Choosing among the T1 and T2′ conditions

Example 1: boron trichloride with the three bonds at B in one plane, in the valence orbitals of 6-31G

Boron trichloride (BCl₃, SMILES ClB(Cl)Cl, with its heavy atoms numbered from the left), with the three bonds at B in one plane. Its nuclei are fixed at these points, in Å:
Cl1 −0.862 0 −1.493
B 0 0 0
Cl3 1.723 0 0
Cl4 −0.862 0 1.493
We keep 24 electrons in 16 localized RHF/6-31G valence orbitals, freeze 32 core electrons and leave out everything beyond the span of the intrinsic atomic orbitals (built on a minimal ANO-RCC basis). Filled in Hartree–Fock: 1 = sp(Cl1), 2 = py(Cl1), 3 = p(Cl1), 4 = σ(Cl1–B), 5 = σ(B–Cl3), 6 = σ(B–Cl4), 7 = sp(Cl3), 8 = py(Cl3), 9 = pz(Cl3), 10 = sp(Cl4), 11 = py(Cl4), 12 = p(Cl4). Empty: 13 = σ*(Cl1–B), 14 = py(B), 15 = σ*(B–Cl3), 16 = σ*(B–Cl4).

H is the Hamiltonian in these orbitals, defined by its integrals rounded to doubles, and E₀ is its lowest singlet energy, in this finite basis and not the continuum. Energies are in millihartree, measured from the Hartree–Fock energy, rounded to −1403.15984 hartree. Hartree–Fock means the solution that our iterations reach, which need not be the lowest. Bounds are proved, rounding errors included, and other numbers are only computed. The bounds are rounded outwards, and the windows between them come from the printed numbers. A solve can stop short of its optimum, usually by under 0.1 millihartree, so two solves of the same program can differ slightly.

A lower bound L comes from a semidefinite program that writes H − L as a sum of squares, plus terms that vanish at this electron number and spin. The P, Q and G conditions supply the squares O†O in which O is a sum of terms a_p a_q (P), of terms a†_p a†_q (Q), or of terms a†_p a_q and a constant (G). The T2′ condition supplies (C + u)†(C + u) + (C + v)(C + v)†, whose three-body parts cancel. Here C is a sum of cubic terms a†_p a_q a_r, and u and v are sums of single annihilators. The T1 condition supplies C†C + CC† with C a sum of terms a_p a_q a_r. For a singlet, T1 and T2′ each split by the spin of C, into a doublet and a quartet part. The quartet part of T2′ has no u or v, so it is plain T2. The dual program minimizes the energy over one- and two-electron density matrices that give the vanishing terms a zero mean and no allowed square a negative one. No real state need have these relaxed density matrices. A square's mean is a quadratic form in its coefficients, so each condition says that this form's matrix has no negative eigenvalue. To write it, we normal-order the terms with respect to Hartree–Fock, and count distinct products of spin-orbital operators as orthonormal.

An upper bound comes from a trial state, for which we try two or more choices of orbitals and starting point, suggested by a rough solve with the whole T2′ doublet, and keep the most promising. Apart from the bound, we compute the state's second-order perturbation correction, from a random sample of its terms if there are too many to sum.

A selected-CI trial state of about 500,000 determinants in natural orbitals gives E₀ ≤ −73.5, and second-order perturbation theory would lower its energy by less than 0.01. P and G alone give E₀ ≥ −118.0, so the window between the bounds is 44.5 wide.

P, Q, G and the whole T2′ doublet give E₀ ≥ −74.1, a window of 0.6. All of T1 and the T2 quartet add less than 0.1 to that.

In full, the cubic conditions have 1360 rows (T1 doublet), 560 rows (T1 quartet), 4096 rows (T2′ doublet) and 1920 rows (T2 quartet), one for each independent cubic term. We now start again without them, and add only some at a time, chosen by where their three orbital indices lie. Each round tries several additions, and keeps the one that gains most per new row. We stop after nine rounds, or sooner if we have fewer than four additions to try, or if what is left to gain is under 3% of the rise from our first bound to the whole T2′ doublet's. The sets of orbitals are these.
set | what it holds | orbitals
occupied | the filled orbitals | 1–12
Cl4 | the orbitals that involve Cl4 | 6, 10–12, 16
empty | the empty orbitals | 13–16

Before trying a change, we find the lowest and the fifth-lowest eigenvalue of the enlarged matrix at the present relaxed density matrices, in thousandths. A negative eigenvalue is a violation, and any above −0.05 is shown as 0.

For each cubic condition we consider all its rows, those with a repeated index, and those with at least one, two or three indices in each set. A round's candidates are the ones that would add at least 20 rows and at least 25% to our cubic rows, with only one of each size for each condition. If there are more than nine, we make a quick estimate of the lowest eigenvalue with each, and try the six with the lowest ratio of that to √(new rows), and three others at random. We also try Q in every round until we add it.

Round 1. We try Q and 9 of the 41 candidates.
addition | new rows | lowest eigenvalue | fifth
(a) Q, in full | 256 | −42.8 | −14.1
(b) T1 doublet, at least two indices in the empty set | 212 | −9.8 | −7.3
(c) T1 doublet, a repeated index | 240 | −22.3 | −9.6
(d) T1 quartet, at least one index in the Cl4 set | 395 | −6.6 | −3.5
(e) T2′ doublet, all three indices in the Cl4 set | 125 | −28.7 | −9.2
(f) T2′ doublet, at least two indices in the Cl4 set | 950 | −32.5 | −23.5
(g) T2′ doublet, at least one index in the Cl4 set | 2765 | −49.5 | −33.5
(h) T2′ doublet, a repeated index | 736 | −44.9 | −42.5
(i) T2 quartet, all three indices in the Cl4 set | 50 | −9.1 | −2.3
(j) T2 quartet, at least one index in the empty set | 1128 | −19.5 | −15.8
Gains (here and below, from the unrounded bounds), largest first: (g) 32.7, (a) 31.2, (j) 25.6, (h) 23.1, (f) 11.3, (c) 4.9, (e) 4.4, (b) 3.9, (i) 2.3, (d) 1.7.
We add (a), which gives E₀ ≥ −86.8, a window of 13.3.

Round 2, with 256 rows of Q. We try 9 of the 41 candidates.
addition | new rows | lowest eigenvalue | fifth
(a) T1 doublet, at least two indices in the Cl4 set | 315 | −1.0 | −0.1
(b) T1 doublet, at least one index in the empty set | 788 | −5.0 | −2.8
(c) T1 quartet, at least two indices in the empty set | 76 | −1.6 | −0.6
(d) T1 quartet, in full | 560 | −2.4 | −1.5
(e) T2′ doublet, at least one index in the occupied set | 4032 | −13.1 | −7.8
(f) T2′ doublet, at least two indices in the empty set | 640 | −9.8 | −4.6
(g) T2′ doublet, at least one index in the empty set | 2368 | −10.7 | −7.6
(h) T2′ doublet, in full | 4096 | −13.3 | −8.5
(i) T2 quartet, at least one index in the empty set | 1128 | −4.5 | −3.9
Gains, largest first: (h) 12.7, (e) 12.5, (g) 12.3, (f) 7.1, (i) 5.3, (b) 2.3, (d) 1.2, (c) 0.36, (a) 0.06.
We add (f), which gives E₀ ≥ −79.7, a window of 6.2.

Round 3, with 256 rows of Q and 640 rows of T2′ doublet. We try 9 of the 29 candidates.
addition | new rows | lowest eigenvalue | fifth
(a) T1 doublet, at least one index in the Cl4 set | 920 | −1.3 | −0.5
(b) T1 doublet, in full | 1360 | −1.6 | −1.0
(c) T2′ doublet, at least one index in the empty set | 1728 | −4.1 | −1.9
(d) T2′ doublet, in full | 3456 | −4.8 | −2.6
(e) T2′ doublet, at least two indices in the Cl4 set | 832 | −1.5 | −0.9
(f) T2′ doublet, at least one index in the Cl4 set | 2368 | −3.1 | −1.9
(g) T2′ doublet, a repeated index | 552 | −1.5 | −1.2
(h) T2 quartet, all three indices in the occupied set | 792 | 0 | 0
(i) T2 quartet, at least one index in the Cl4 set | 1315 | −1.1 | −0.7
Gains, largest first: (d) 5.7, (c) 5.2, (f) 3.0, (g) 2.5, (e) 1.5, (b) 0.73, (i) 0.50, (a) 0.21, (h) 0.00.
We add (g), which gives E₀ ≥ −77.2, a window of 3.7.

Round 4, with 256 rows of Q and 1192 rows of T2′ doublet. We try 9 of the 24 candidates.
addition | new rows | lowest eigenvalue | fifth
(a) T1 doublet, all three indices in the occupied set | 572 | 0 | 0
(b) T1 doublet, at least one index in the Cl4 set | 920 | −0.9 | −0.2
(c) T1 doublet, in full | 1360 | −1.2 | −0.7
(d) T2′ doublet, in full | 2904 | −2.6 | −1.2
(e) T2′ doublet, at least two indices in the Cl4 set | 648 | −0.8 | −0.4
(f) T2′ doublet, at least one index in the Cl4 set | 2064 | −1.9 | −0.9
(g) T2′ doublet, at least one index in the empty set | 1584 | −2.3 | −1.0
(h) T2 quartet, at least two indices in the occupied set | 1632 | −0.1 | −0.1
(i) T2 quartet, at least one index in the empty set | 1128 | −0.3 | −0.1
Gains, largest first: (d) 3.1, (g) 3.0, (f) 1.9, (e) 0.85, (c) 0.36, (b) 0.11, (h) 0.01, (i) 0.01, (a) 0.00.
We add (g), which gives E₀ ≥ −74.2, a window of 0.7.

Example 2: ClF at 1.68 Å (singlet), in 6-31G

The definitions and methods carry over from above, with every symbol now referring to this example.

ClF, with its nuclei 1.68 Å apart along z. We keep 14 electrons in 16 localized RHF/6-31G orbitals, and freeze 12 core electrons. Filled in Hartree–Fock: 1 = s(Cl), 2 = px(Cl), 3 = py(Cl), 4 = σ(Cl–F), 5 = s(F), 6 = px(F), 7 = py(F). Empty: 8 = σ*(Cl–F). Outer (empty, and beyond the valence shells): 9–12 = s, px, py, pz on Cl; 13–16 = s, px, py, pz on F.

Energies are in millihartree, measured from the Hartree–Fock energy, rounded to −558.77878 hartree.

A selected-CI trial state of about 1 million determinants in localized orbitals gives E₀ ≤ −185.3, and second-order perturbation theory would lower its energy by less than 0.01. P and G alone give E₀ ≥ −258.1, so the window between the bounds is 72.8 wide.

P, Q, G and the whole T2′ doublet give E₀ ≥ −186.1, a window of 0.8. All of T1 and the T2 quartet add less than 0.1 to that.

In full, the cubic conditions have 1360 rows (T1 doublet), 560 rows (T1 quartet), 4096 rows (T2′ doublet) and 1920 rows (T2 quartet), one for each independent cubic term. The sets of orbitals are these.
set | what it holds | orbitals
occupied | the filled orbitals | 1–7
empty | the empty orbitals | 8–16
Cl | the orbitals that involve Cl | 1–4, 8–12
correlated | the orbitals whose occupation changes most in the trial state | 1, 4–8, 14, 15

Round 1. We try Q and 9 of the 42 candidates.
addition | new rows | lowest eigenvalue | fifth
(a) Q, in full | 256 | −207.2 | −23.0
(b) T1 doublet, a repeated index | 240 | −196.2 | −193.8
(c) T1 doublet, at least one index in the Cl set | 1248 | −206.7 | −152.6
(d) T1 doublet, all three indices in the correlated set | 168 | −133.2 | −34.8
(e) T1 doublet, at least one index in the correlated set | 1192 | −204.3 | −144.6
(f) T2′ doublet, all three indices in the Cl set | 729 | −175.8 | −70.5
(g) T2′ doublet, all three indices in the correlated set | 512 | −158.6 | −142.6
(h) T2′ doublet, a repeated index | 736 | −222.7 | −212.6
(i) T2′ doublet, in full | 4096 | −234.7 | −223.3
(j) T2 quartet, at least two indices in the occupied set | 777 | −64.0 | −54.2
Gains (here and below, from the unrounded bounds), largest first: (i) 71.9, (e) 49.3, (c) 47.4, (a) 42.1, (h) 40.2, (j) 30.4, (b) 30.3, (f) 30.1, (g) 27.8, (d) 26.5.
We add (a), which gives E₀ ≥ −216.0, a window of 30.7.

Round 2, with 256 rows of Q. We try 9 of the 42 candidates.
addition | new rows | lowest eigenvalue | fifth
(a) T1 doublet, at least one index in the Cl set | 1248 | −4.3 | −3.1
(b) T1 doublet, all three indices in the correlated set | 168 | −1.1 | −0.6
(c) T2′ doublet, at least two indices in the occupied set | 1666 | −8.8 | −4.3
(d) T2′ doublet, at least one index in the occupied set | 3367 | −12.1 | −8.9
(e) T2′ doublet, all three indices in the Cl set | 729 | −6.5 | −3.7
(f) T2′ doublet, at least two indices in the Cl set | 2430 | −9.6 | −5.9
(g) T2′ doublet, at least one index in the correlated set | 3584 | −12.4 | −7.6
(h) T2′ doublet, in full | 4096 | −12.9 | −9.3
(i) T2 quartet, at least one index in the correlated set | 1696 | −3.6 | −3.0
Gains, largest first: (h) 29.8, (d) 29.0, (g) 27.3, (c) 17.4, (f) 12.8, (i) 10.3, (a) 6.9, (e) 4.9, (b) 0.32.
We add (c), which gives E₀ ≥ −198.6, a window of 13.3.

Round 3, with 256 rows of Q and 1666 rows of T2′ doublet. We try 9 of the 26 candidates.
addition | new rows | lowest eigenvalue | fifth
(a) T1 doublet, at least one index in the occupied set | 1120 | −1.7 | −1.1
(b) T1 doublet, at least one index in the Cl set | 1248 | −1.7 | −1.3
(c) T2′ doublet, at least one index in the occupied set | 1701 | −4.3 | −2.5
(d) T2′ doublet, in full | 2430 | −5.2 | −3.1
(e) T2′ doublet, all three indices in the Cl set | 425 | −3.2 | −1.8
(f) T2′ doublet, at least two indices in the Cl set | 1430 | −3.9 | −2.4
(g) T2′ doublet, at least one index in the Cl set | 2222 | −4.6 | −2.8
(h) T2′ doublet, at least two indices in the correlated set | 918 | −3.2 | −1.6
(i) T2′ doublet, at least one index in the correlated set | 1998 | −5.0 | −2.6
Gains, largest first: (d) 12.4, (c) 11.6, (i) 11.5, (g) 11.2, (f) 8.0, (h) 7.0, (e) 5.1, (b) 1.8, (a) 1.3.
We add (e), which gives E₀ ≥ −193.5, a window of 8.2.

Round 4, with 256 rows of Q and 2091 rows of T2′ doublet. We try 9 of the 23 candidates.
addition | new rows | lowest eigenvalue | fifth
(a) T1 doublet, at least two indices in the Cl set | 807 | −0.3 | −0.1
(b) T1 doublet, at least one index in the correlated set | 1192 | −1.7 | −0.7
(c) T1 quartet, in full | 560 | −0.9 | −0.3
(d) T2′ doublet, at least one index in the occupied set | 1401 | −2.5 | −1.2
(e) T2′ doublet, in full | 2005 | −3.3 | −1.7
(f) T2′ doublet, at least two indices in the Cl set | 1005 | −1.3 | −0.6
(g) T2′ doublet, at least one index in the Cl set | 1797 | −3.0 | −1.3
(h) T2′ doublet, at least two indices in the correlated set | 845 | −2.7 | −1.4
(i) T2′ doublet, at least one index in the correlated set | 1733 | −3.2 | −1.7
Gains, largest first: (e) 7.4, (i) 7.2, (d) 6.9, (g) 6.1, (h) 5.8, (f) 2.9, (b) 0.99, (c) 0.49, (a) 0.02.
We add (h), which gives E₀ ≥ −187.7, a window of 2.4.

Example 3: silirane with its C1–Si bond stretched to 2.30 Å, in the valence orbitals of 6-31G

The definitions and methods carry over from above, with every symbol now referring to this example.

Silirane (C₂H₆Si, SMILES C1C[SiH2]1, with its heavy atoms numbered from the left), with its C1–Si bond stretched from 1.88 to 2.30 Å. Its nuclei are fixed at these points, in Å:
C1 0.731 −1.193 0
C2 −0.73 −0.783 0
Si −0.01 0.984 0
H4 1.162 −1.546 −0.916
H5 1.162 −1.546 0.916
H6 −1.282 −1.083 0.885
H7 −1.282 −1.083 −0.885
H8 0.192 1.667 1.259
H9 0.192 1.667 −1.259
We keep 18 electrons in 18 localized RHF/6-31G valence orbitals, freeze 14 core electrons and leave out everything beyond the span of the intrinsic atomic orbitals (built on a minimal ANO-RCC basis). Filled in Hartree–Fock: 1 = σ(C1–C2), 2 = σ(C1–Si), 3 = σ(C1–H4), 4 = σ(C1–H5), 5 = σ(C2–Si), 6 = σ(C2–H6), 7 = σ(C2–H7), 8 = σ(Si–H8), 9 = σ(Si–H9). Empty: 10 = σ*(C1–C2), 11 = σ*(C1–Si), 12 = σ*(C1–H4), 13 = σ*(C1–H5), 14 = σ*(C2–Si), 15 = σ*(C2–H6), 16 = σ*(C2–H7), 17 = σ*(Si–H8), 18 = σ*(Si–H9).

Energies are in millihartree, measured from the Hartree–Fock energy, rounded to −367.97850 hartree.

A selected-CI trial state of about 500,000 determinants in localized orbitals gives E₀ ≤ −198.2, and second-order perturbation theory would lower its energy by 0.36. P and G alone give E₀ ≥ −286.9, so the window between the bounds is 88.7 wide.

P, Q, G and the whole T2′ doublet give E₀ ≥ −200.4, a window of 2.2. All of T1 and the T2 quartet add less than 0.1 to that.

In full, the cubic conditions have 1938 rows (T1 doublet), 816 rows (T1 quartet), 5832 rows (T2′ doublet) and 2754 rows (T2 quartet), one for each independent cubic term. The sets of orbitals are these.
set | what it holds | orbitals
occupied | the filled orbitals | 1–9
empty | the empty orbitals | 10–18
C1 | the orbitals that involve C1 | 1–4, 10–13
correlated | the orbitals whose occupation changes most in the trial state | 2, 5, 11, 14

Round 1. We try Q and 9 of the 42 candidates.
addition | new rows | lowest eigenvalue | fifth
(a) Q, in full | 324 | −61.1 | −13.1
(b) T1 doublet, all three indices in the C1 set | 168 | −44.2 | −10.9
(c) T1 doublet, at least one index in the C1 set | 1608 | −60.1 | −45.4
(d) T1 doublet, all three indices in the correlated set | 20 | −14.0 | 0
(e) T1 doublet, at least two indices in the correlated set | 244 | −20.5 | −13.7
(f) T1 doublet, a repeated index | 306 | −54.8 | −51.8
(g) T2′ doublet, at least one index in the empty set | 5103 | −52.1 | −42.1
(h) T2′ doublet, all three indices in the C1 set | 512 | −62.6 | −21.4
(i) T2′ doublet, all three indices in the correlated set | 64 | −27.2 | −7.0
(j) T2′ doublet, a repeated index | 936 | −66.8 | −63.5
Gains (here and below, from the unrounded bounds), largest first: (g) 82.7, (c) 34.5, (j) 29.7, (h) 18.3, (a) 14.1, (b) 11.4, (f) 10.5, (e) 2.9, (i) 0.73, (d) 0.54.
We add (b), which gives E₀ ≥ −275.5, a window of 77.3.

Round 2, with 168 rows of T1 doublet. We try Q and 9 of the 39 candidates.
addition | new rows | lowest eigenvalue | fifth
(a) Q, in full | 324 | −45.3 | −14.4
(b) T1 doublet, at least one index in the empty set | 1550 | −46.4 | −42.3
(c) T1 doublet, at least one index in the correlated set | 930 | −38.3 | −20.4
(d) T1 doublet, a repeated index | 250 | −40.3 | −35.4
(e) T1 quartet, at least one index in the empty set | 732 | −8.7 | −7.5
(f) T2′ doublet, at least two indices in the C1 set | 2432 | −35.1 | −26.4
(g) T2′ doublet, all three indices in the correlated set | 64 | −18.8 | −6.3
(h) T2′ doublet, at least two indices in the correlated set | 736 | −40.2 | −20.7
(i) T2′ doublet, at least one index in the correlated set | 3088 | −65.8 | −39.4
(j) T2′ doublet, a repeated index | 936 | −56.9 | −40.0
Gains, largest first: (b) 38.0, (i) 35.5, (f) 23.4, (j) 23.3, (c) 21.0, (a) 11.5, (e) 10.7, (d) 9.1, (h) 7.8, (g) 0.65.
We add (d), which gives E₀ ≥ −266.4, a window of 68.2.

Round 3, with 418 rows of T1 doublet. We try Q and 9 of the 34 candidates.
addition | new rows | lowest eigenvalue | fifth
(a) Q, in full | 324 | −20.6 | −12.8
(b) T1 doublet, at least two indices in the C1 set | 560 | −16.1 | −12.9
(c) T1 doublet, at least two indices in the correlated set | 164 | −14.5 | −10.0
(d) T1 quartet, at least one index in the C1 set | 696 | −7.2 | −5.6
(e) T2′ doublet, all three indices in the empty set | 729 | −6.9 | −5.6
(f) T2′ doublet, at least two indices in the C1 set | 2432 | −30.1 | −19.4
(g) T2′ doublet, at least two indices in the correlated set | 736 | −19.4 | −15.7
(h) T2′ doublet, at least one index in the correlated set | 3088 | −43.4 | −29.8
(i) T2′ doublet, a repeated index | 936 | −21.6 | −15.6
(j) T2′ doublet, in full | 5832 | −52.3 | −41.4
Gains, largest first: (j) 65.8, (h) 28.6, (f) 19.3, (i) 15.0, (b) 8.5, (a) 6.2, (d) 6.1, (c) 5.7, (g) 5.3, (e) 1.1.
We add (c), which gives E₀ ≥ −260.6, a window of 62.4.

Round 4, with 582 rows of T1 doublet. We try Q and 9 of the 33 candidates.
addition | new rows | lowest eigenvalue | fifth
(a) Q, in full | 324 | −22.4 | −10.6
(b) T1 doublet, at least one index in the empty set | 1210 | −23.8 | −19.4
(c) T1 doublet, at least two indices in the C1 set | 492 | −16.8 | −9.9
(d) T1 doublet, at least one index in the C1 set | 1132 | −20.4 | −15.3
(e) T1 doublet, in full | 1356 | −23.9 | −19.5
(f) T2′ doublet, at least one index in the C1 set | 4832 | −35.8 | −28.4
(g) T2′ doublet, at least two indices in the correlated set | 736 | −21.4 | −8.3
(h) T2′ doublet, at least one index in the correlated set | 3088 | −32.0 | −24.2
(i) T2′ doublet, a repeated index | 936 | −25.4 | −12.7
(j) T2 quartet, at least one index in the correlated set | 1480 | −13.1 | −8.5
Gains, largest first: (f) 33.7, (e) 27.4, (b) 25.6, (h) 23.2, (d) 16.8, (i) 11.8, (j) 10.5, (c) 6.9, (a) 4.6, (g) 2.4.
We add (b), which gives E₀ ≥ −235.0, a window of 36.8.

Round 5, with 1792 rows of T1 doublet. We try Q and 9 of the 20 candidates.
addition | new rows | lowest eigenvalue | fifth
(a) Q, in full | 324 | −5.7 | −1.8
(b) T1 quartet, in full | 816 | −2.0 | −1.6
(c) T2′ doublet, at least two indices in the empty set | 2916 | −12.7 | −8.5
(d) T2′ doublet, at least one index in the empty set | 5103 | −17.0 | −12.4
(e) T2′ doublet, all three indices in the C1 set | 512 | −7.8 | −2.9
(f) T2′ doublet, at least two indices in the C1 set | 2432 | −10.6 | −6.2
(g) T2′ doublet, at least one index in the C1 set | 4832 | −15.5 | −11.4
(h) T2′ doublet, at least one index in the correlated set | 3088 | −14.9 | −7.1
(i) T2′ doublet, in full | 5832 | −18.1 | −13.9
(j) T2 quartet, in full | 2754 | −3.4 | −3.0
Gains, largest first: (i) 34.5, (d) 31.7, (c) 20.6, (g) 18.0, (f) 9.3, (h) 8.7, (j) 4.7, (e) 4.1, (a) 2.6, (b) 0.99.
We add (a), which gives E₀ ≥ −232.5, a window of 34.3.

Round 6, with 1792 rows of T1 doublet and 324 rows of Q. We try 9 of the 20 candidates.
addition | new rows | lowest eigenvalue | fifth
(a) T1 quartet, at least one index in the empty set | 732 | −1.9 | −1.4
(b) T1 quartet, at least one index in the C1 set | 696 | −1.8 | −1.3
(c) T2′ doublet, at least two indices in the empty set | 2916 | −12.6 | −8.9
(d) T2′ doublet, at least one index in the empty set | 5103 | −17.2 | −12.2
(e) T2′ doublet, all three indices in the C1 set | 512 | −5.9 | −2.6
(f) T2′ doublet, at least one index in the C1 set | 4832 | −15.4 | −10.9
(g) T2′ doublet, at least one index in the correlated set | 3088 | −14.4 | −7.1
(h) T2′ doublet, in full | 5832 | −17.8 | −13.6
(i) T2 quartet, at least one index in the empty set | 2430 | −3.1 | −2.6
Gains, largest first: (h) 32.0, (d) 30.8, (c) 19.7, (f) 16.8, (g) 8.0, (i) 5.3, (e) 3.4, (a) 0.73, (b) 0.44.
We add (c), which gives E₀ ≥ −212.8, a window of 14.6.

Round 7, with 1792 rows of T1 doublet, 324 rows of Q and 2916 rows of T2′ doublet. We try 9 of the 10 candidates.
addition | new rows | lowest eigenvalue | fifth
(a) T2′ doublet, in full | 2916 | −6.5 | −4.7
(b) T2′ doublet, at least one index in the empty set | 2187 | −4.9 | −3.4
(c) T2′ doublet, at least two indices in the C1 set | 1216 | −4.5 | −2.7
(d) T2′ doublet, at least one index in the C1 set | 2416 | −5.8 | −3.8
(e) T2′ doublet, at least one index in the correlated set | 1544 | −5.4 | −3.5
(f) T2 quartet, at least one index in the empty set | 2430 | −1.3 | −0.6
(g) T2 quartet, at least one index in the C1 set | 2304 | −1.5 | −0.7
(h) T2 quartet, at least one index in the correlated set | 1480 | −1.4 | −0.5
(i) T2 quartet, in full | 2754 | −1.5 | −1.0
Gains, largest first: (a) 12.3, (b) 11.1, (d) 7.9, (e) 5.8, (c) 5.6, (i) 0.69, (f) 0.55, (g) 0.44, (h) 0.25.
We add (b), which gives E₀ ≥ −201.7, a window of 3.5.